A local average in the repulsive lattice gas on the NbO net

The infinite NbO net has sites A, B and C in each cell (x,y,z). The bonds are A–B, A–B(−1,−1,0), A–C, A–C(−1,0,−1), B–C(0,1,0), B–C(0,0,−1) and their translates, where a bare letter means cell 0. Each site holds n = 0 or 1 particles. The Boltzmann weight has a factor (2/5)^(nᵢnⱼ) for each bond and 6^nᵢ for each site. Bound ⟨nᵢ⟩ on site A, averaged over the lattice's symmetries, in any periodic Gibbs state.

Bounds are rounded outwards (lower ones down, upper ones up), and the gaps between them come from the printed numbers.

Averaging over lattice symmetries keeps a state Gibbs. In a Gibbs state any finite set of free sites has Boltzmann probabilities given its boundary (the Dobrushin–Lanford–Ruelle equations), but the boundary's distribution is unknown. So any quantity's average lies between its least and greatest conditional mean, and terms that average to zero by symmetry may be added to it first. The tables give these conditional means, with one boundary state for each distinct row of means, and in each ⟨X⟩ is the wanted average.

Let site 0 = A be free, with the boundary 1 = B, 2 = B(−1,−1,0), 3 = C, 4 = C(−1,0,−1). Take X = n₀ and Y = (n₁ + n₂ + n₃ + n₄)/4. By symmetry ⟨X⟩ = ⟨Y⟩.
boundary | odds 0:1 | X | Y | X − (17/39)(X − Y) | X − (13/30)(X − Y)
0000 | 1:6 | 6/7 | 0 | 0.484 | 0.486
0001 | 5:12 | 12/17 | 1/4 | 0.507 | 0.508
0011 | 25:24 | 24/49 | 1/2 | 0.494 | 0.494
0111 | 125:48 | 48/173 | 3/4 | 4349/8996 | 0.482
1111 | 625:96 | 96/721 | 1 | 0.511 | 2201/4326
X − (17/39)(X − Y) is least at 0111, so ⟨X⟩ ≥ 4349/8996. X − (13/30)(X − Y) is greatest at 1111, so ⟨X⟩ ≤ 2201/4326.

Let sites 0 = B(−1,−1,0) and 1 = A be free, with the boundary 2 = A(−1,−1,0), 3 = C(−1,0,0), 4 = C(−1,−1,−1), 5 = B, 6 = C, 7 = C(−1,0,−1). Take X = (n₀ + n₁)/2, Y = (n₂ + n₃ + n₄ + n₅ + n₆ + n₇)/6, V = n₀n₁ and W = (n₀n₂ + n₀n₃ + n₀n₄ + n₁n₅ + n₁n₆ + n₁n₇)/6. By symmetry ⟨X⟩ = ⟨Y⟩ and ⟨V⟩ = ⟨W⟩.
boundary | odds 00:01:10:11 | X | Y | V | W | X − (17/52)(X − Y) + (1/159)(V − W) | X − (22/71)(X − Y) − (1/44)(V − W)
000000 | 5:30:30:72 | 102/137 | 0 | 72/137 | 0 | 0.504 | 0.5019
000001 | 25:60:150:144 | 249/379 | 1/6 | 144/379 | 34/379 | 0.499 | 0.498
000011 | 125:120:750:288 | 0.564 | 1/3 | 0.224 | 0.106 | 0.489 | 0.490
000111 | 625:240:3750:576 | 0.495 | 1/2 | 0.111 | 0.079 | 0.497 | 0.496
001001 | 125:300:300:288 | 0.5805 | 1/3 | 0.2843 | 0.1935 | 0.500 | 0.5018
001011 | 625:600:1500:576 | 0.493 | 1/2 | 0.174 | 0.224 | 0.495 | 0.496
001111 | 3125:1200:7500:1152 | 0.42398 | 2/3 | 0.08877 | 0.20174 | 0.503 | 0.5017
011011 | 3125:3000:3000:1152 | 0.404 | 2/3 | 0.112 | 0.269 | 0.489 | 0.489
011111 | 15625:6000:15000:2304 | 0.329 | 5/6 | 0.059 | 0.255 | 0.493 | 0.490
111111 | 78125:30000:30000:4608 | 0.2424667 | 1 | 0.0322841 | 0.2424667 | 0.4887999 | 0.482
X − (17/52)(X − Y) + (1/159)(V − W) is least at 111111, so ⟨X⟩ ≥ 0.4887. X − (22/71)(X − Y) − (1/44)(V − W) is greatest at 000000, so ⟨X⟩ ≤ 0.5019.

Using every such identity gives a linear program for the boundary states' probabilities. Each row below adds one set of free sites, which replaces any that it contains. Gaps are relative to |⟨nᵢ⟩|, which is 0.495 at the last row's midpoint.
region added | unknowns | ⟨nᵢ⟩ ≥ | ⟨nᵢ⟩ ≤ | gap | time
each single site | 6 | 0.483 | 0.509 | 5.3% | <0.01 s
B(−1,−1,0), A | 21 | 0.4922 | 0.4985 | 1.3% | 0.01 s
A, B, A(1,1,0) | 72 | 0.4934 | 0.4972 | 0.77% | 0.03 s
C(−1,−1,−1), B(−1,−1,0), A | 160 | 0.4940 | 0.4966 | 0.53% | 0.1 s
B(−1,−1,0), A, B, A(1,1,0) | 298 | 0.4942 | 0.4964 | 0.44% | 0.2 s
C(−1,0,−1), B(−1,0,0), A, B, A(0,1,0) | 1,266 | 0.49482 | 0.49575 | 0.19% | 11 s
C(−1,0,−1), B(−1,0,0), A, B, A(0,1,0), C(0,1,0) | 592 | 0.49482 | 0.49575 | 0.19% | 2 s

In row 4, the range is [0.1846, 0.8066] from one region and its own symmetries alone, [0.4909, 0.5003] with identities between single sites and [0.4935, 0.4970] with those between pairs. The largest shifts, in total variation, that each neighbour alone can cause in a site's distribution sum to as much as 4×180/833 ≈ 0.864, so Dobrushin's criterion proves the Gibbs state unique. With the weight (2/5)^(nᵢnⱼ) changed to w^(nᵢnⱼ), row 4 gives [0.3645, 0.4278] at w = 1/6, [0.4100, 0.4388] at w = 1/4, [0.6198, 0.6211] at w = 3/5 and [0.7205, 0.7207] at w = 3/4.